Temple and Schur bounds for Fe₄ as a sulfide-bridged chain

All 4 sites are Fe²⁺ (s = 2). H = Σ J Sᵢ·Sⱼ over 3 bonds (model values, cm⁻¹):
J = 60 on 2–3
J = 45 on 1–2
J = 40 on 3–4
Bound E(S), the lowest energy of total spin S, and find the ground state's spin.

Bounds are rounded outwards (lower ones down, upper ones up), and the squared elements w and the terms of Schur's sum are rounded up. Errors and differences come from the printed numbers.

With S(…) summing spins, H is H₀ = 45 S(1,3)·S₂ plus V = 15 S₂·S₃ + 40 S₃·S₄. If S(1,3) and S(1,2,3) have spins a and b, H₀ has Kambe's levels ε = −22.5 a(a+1) + 22.5 b(b+1) − 135. Piece by piece,
  15 S₃·S(2,4) ≥ −15×2×(4 + 1) = −150
  25 S₃·S₄ ≥ −25×2×(2 + 1) = −150
Pairs in several pieces get their full J: 25 + 15 = 40 on 3–4. So V ≥ −150 − 150 = −300.

By Weyl, a sector's nth level is at least its nth ε − 300; ρ is this bound for n = 2. Its first Kambe state has ⟨H⟩ = η ≥ E, where each bond of V adds J × projection factors × the dot product of the groups it joins. V's squared elements w to other states follow from 6j symbols, and only nonzero ones are listed. Temple gives E ≥ η − Σw/(ρ − η) if η < ρ. The Schur complement gives E ≥ L if L < ρ and Σ w/(ε − 300 − L) ≤ η − L.

S = 0, 5 multiplets: (a, b) = (4, 2) at ε = −450, (3, 2) at −270, (2, 2) at −135, (1, 2) at −45, …
  η = −450 + 15×(1/2)×(−10) + 40×(5/6)×(−6) = −725, and ρ = −570.
  To (3, 2) at −270: w = (15 − 40)²×9/7 < 803.6
  Temple: E ≥ −725 − 803.6/155 ≥ −730.19.
  Schur: L = −730.03 works, as 803.6/160.03 ≤ 5.022 ≤ 5.03.

S = 1, 12 multiplets: (a, b) = (4, 2) at ε = −450, (3, 1) at −360, (4, 3) at −315, (3, 2) at −270, …
  η = −450 + 15×(1/2)×(−10) + 40×(5/6)×(−5) = −2075/3, between −691.6667 and −691.6666, and ρ = −660.
  To (3, 1) at −360: w = 40²×81/70 < 1851.5
  To (4, 3) at −315: w = 40²×5/9 < 888.89
  To (3, 2) at −270: w = (6×15 − 5×40)²×1/28 < 432.15
  To (3, 3) at −135: w = 40²×1/105 < 15.239
  Temple: E ≥ −691.6667 − 3187.779/31.6666 ≥ −792.34, worse than Weyl's −750.
  Schur: L = −729.05 works, as 1851.5/69.05 + 888.89/114.05 + 432.15/159.05 + 15.239/294.05 ≤ 26.814 + 7.7939 + 2.7171 + 0.0519 = 37.3769 ≤ 37.3833.

S = 2, 16 multiplets: (a, b) = (4, 2) at ε = −450, (3, 1) at −360, (4, 3) at −315, (2, 0) at −270, …
  η = −450 + 15×(1/2)×(−10) + 40×(5/6)×(−3) = −625, and ρ = −660.
  To (3, 1) at −360: w = 40²×27/10 = 4320
  To (4, 3) at −315: w = 40²×10/7 < 2286
  To (3, 2) at −270: w = (2×15 − 40)²×9/28 < 32.15
  To (3, 3) at −135: w = 40²×6/245 < 39.19
  Temple fails, as η ≥ ρ.
  Schur: L = −719.64 works, as 4320/59.64 + 2286/104.64 + 32.15/149.64 + 39.19/284.64 ≤ 72.435 + 21.847 + 0.215 + 0.138 = 94.635 ≤ 94.64.

S = 3, 17 multiplets: (a, b) = (4, 2) at ε = −450, (3, 1) at −360, (4, 3) at −315, (3, 2) at −270, …
  η = −450 + 15×(1/2)×(−10) + 0 = −525, and ρ = −660.
  To (3, 1) at −360: w = 40²×108/35 < 4937.2
  To (4, 3) at −315: w = 40²×15/7 < 3428.6
  To (3, 2) at −270: w = 15²×9/7 < 289.29
  To (3, 3) at −135: w = 40²×9/245 < 58.776
  Temple fails, as η ≥ ρ.
  Schur: L = −698.15 works, as 4937.2/38.15 + 3428.6/83.15 + 289.29/128.15 + 58.776/263.15 ≤ 129.4155 + 41.234 + 2.2575 + 0.2234 = 173.1304 ≤ 173.15.

Diagonalization certifies −727.7933 ≤ E(0) ≤ −727.7932. Errors from that upper end, relative to η − E ≈ −725 + 727.7932 = 2.7932, with Schur and Ritz keeping the lowest Kambe states exactly:
  Weyl: ≥ −750 (795%)
  Temple: ≥ −730.19 (86%)
  1 state: ≥ −730.03 (80%), ≤ −725 (100%)
  2 states: ≥ −727.830 (1.3%), ≤ −727.744 (1.8%)
  3 states: ≥ −727.7938 (0.021%), ≤ −727.7925 (0.025%)
Second-order perturbation theory, −725 − 803.6/180 ≈ −729.46, is too low by 60% of η − E.

For other spins Weyl gives E(4) ≥ −750 from (4, 2), E(5) ≥ −615 from (4, 3), E(6) ≥ −435 from (4, 4), and no less for the rest. Schur improves that to E(4) ≥ −630.72. That leaves S = 0 and 1 open. With every sector diagonalized, E(0) ≤ −727.7932 and any other spin has E ≥ −708.814, so 0 is lowest, by at least 18.9792 cm⁻¹.